A waveguide of width 2 with two bulges

x | 0 | 2 | 8 | 14 | 20 | 22
ceiling | 2 | 5 | 2 | 4 | 1 | 1
floor | 0 | 1 | −1 | 0 | 0 | −1

Two hard walls run straight between these heights, and level beyond them. Bound the eigenvalues λₙ of −∇² below the continuum.

Bounds are rounded outwards (lower ones down, upper ones up), and all levels with the potential V are rounded down. Gaps and percentages come from the printed numbers.

The continuum's edge is π²/4 = 2.467401. A cross-section of width w costs at least V = π²/w², so the lowest level of −f″ + Vf is a lower bound. Trial states f(x) times the local transverse ground state instead see W = V + (π²(a² + ab + b²)/3 + (a − b)²/4)/w², where a and b are the floor's and ceiling's slopes. So every level of −f″ + Wf is an upper bound (Born–Huang).

x | w | a, b | Ww²
0 to 2 | 2 to 4 | 1/2, 3/2 | 25π²/12 + 1/4 = 20.81
2 to 8 | 4 to 3 | −1/3, −1/2 | 127π²/108 + 1/144 = 11.61
8 to 14 | 3 to 4 | 1/6, 1/3 | 115π²/108 + 1/144 = 10.52
14 to 20 | 4 to 1 | 0, −1/2 | 13π²/12 + 1/16 = 10.75
20 to 22 | 1 to 2 | −1/2, 0 | 13π²/12 + 1/16 = 10.75

At the energy edge − κ², the solution that decays on the left starts with f′/f = κ. By Sturm, a level lies lower exactly if f has a node or ends with f′/f < −κ. In unit steps, integrate with each step's least V at κ = 1.3, and with its largest W at κ = 1.2. The integration carries unrounded values.

to x | w there | least V | f′/f | largest W | f′/f
1 | 3 | 1.097 | 0.730 | 5.203 | 2.026
2 | 4 | 0.617 | 0.316 | 2.312 | 1.202
3 | 23/6 | 0.617 | 0.110 | 0.790 | 0.409
4 | 11/3 | 0.672 | 0.0001 | 0.864 | 0.165
5 | 7/2 | 0.734 | −0.044 | 0.948 | 0.071
6 | 10/3 | 0.806 | −0.017 | 1.045 | 0.083
7 | 19/6 | 0.888 | 0.092 | 1.158 | 0.193
8 | 3 | 0.984 | 0.263 | 1.290 | 0.369
9 | 19/6 | 0.984 | 0.366 | 1.168 | 0.373
10 | 10/3 | 0.888 | 0.350 | 1.049 | 0.287
11 | 7/2 | 0.806 | 0.281 | 0.946 | 0.158
12 | 11/3 | 0.734 | 0.184 | 0.858 | −0.018
13 | 23/6 | 0.672 | 0.063 | 0.782 | −0.292
14 | 4 | 0.617 | −0.100 | 0.716 | −0.951
15 | 7/2 | 0.617 | −0.302 | 0.878 | node
16 | 3 | 0.806 | −0.392 | 1.195 | –
17 | 5/2 | 1.097 | −0.159 | 1.721 | –
18 | 2 | 1.579 | 0.550 | 2.689 | –
19 | 3/2 | 2.467 | 1.224 | 4.780 | –
20 | 1 | 4.386 | 1.881 | 10.755 | –
21 | 3/2 | 4.386 | 1.899 | 10.755 | –
22 | 2 | 2.467 | 1.337 | 4.780 | –

The first ends above −1.3 with no node, so no level is below 0.7774. The second has a node, so λ₁ ≤ 1.028. These and finer steps give these levels, where with V only the first is a bound:

step | levels with V | with W
1 | 0.7907, 0.8287, 1.065, 1.244, 1.514, 1.803, 2.126, 2.4556 | 0.9574, 1.130, 1.328, 1.621, 1.934, 2.327
1/4 | 0.8254, 0.8690, 1.117, 1.308, 1.593, 1.896, 2.230 | 0.9103, 1.078, 1.264, 1.540, 1.831, 2.200
1/32 | 0.8366, 0.8822, 1.133, 1.329, 1.618, 1.926, 2.265 | 0.8979, 1.065, 1.246, 1.519, 1.804, 2.167

Cutting off a lead 1.5 widths down with a Robin wall of coefficient κ leaves a tail that costs at least its threshold minus κ². So λₙ is at least the smaller of that and the cut region's n-th level, which finite elements bound by Lehmann–Goerisch. The same functions, with tails that decay at the rate κ, give upper bounds. Binding is the edge minus the upper bound.

n | κ | lower | upper | binding/edge | gap/binding
1 | 1.258 | 0.883002 | 0.883003 | 64.2% | 6.3×10⁻⁵%
2 | 1.202 | 1.02154 | 1.02155 | 58.6% | 0.00069%
3 | 1.124 | 1.20324 | 1.20326 | 51.2% | 0.0016%
4 | 1.012 | 1.44281 | 1.44282 | 41.5% | 0.00098%
5 | 0.8663 | 1.71662 | 1.71663 | 30.4% | 0.0013%
6 | 0.6527 | 2.04125 | 2.04126 | 17.3% | 0.0023%
7 | 0.272 | 2.39338 | 2.39340 | 3.00% | 0.027%

Neumann cuts at x = 0 and 22 leave level 8 at or above 2.703, so exactly seven levels lie below the edge. Of the binding energies of the first seven, in steps of 1/32, V gives 103%, 110%, 106%, 111%, 113%, 127% and 274%, and W gives 99%, 97%, 97%, 93%, 88%, 70% and nothing.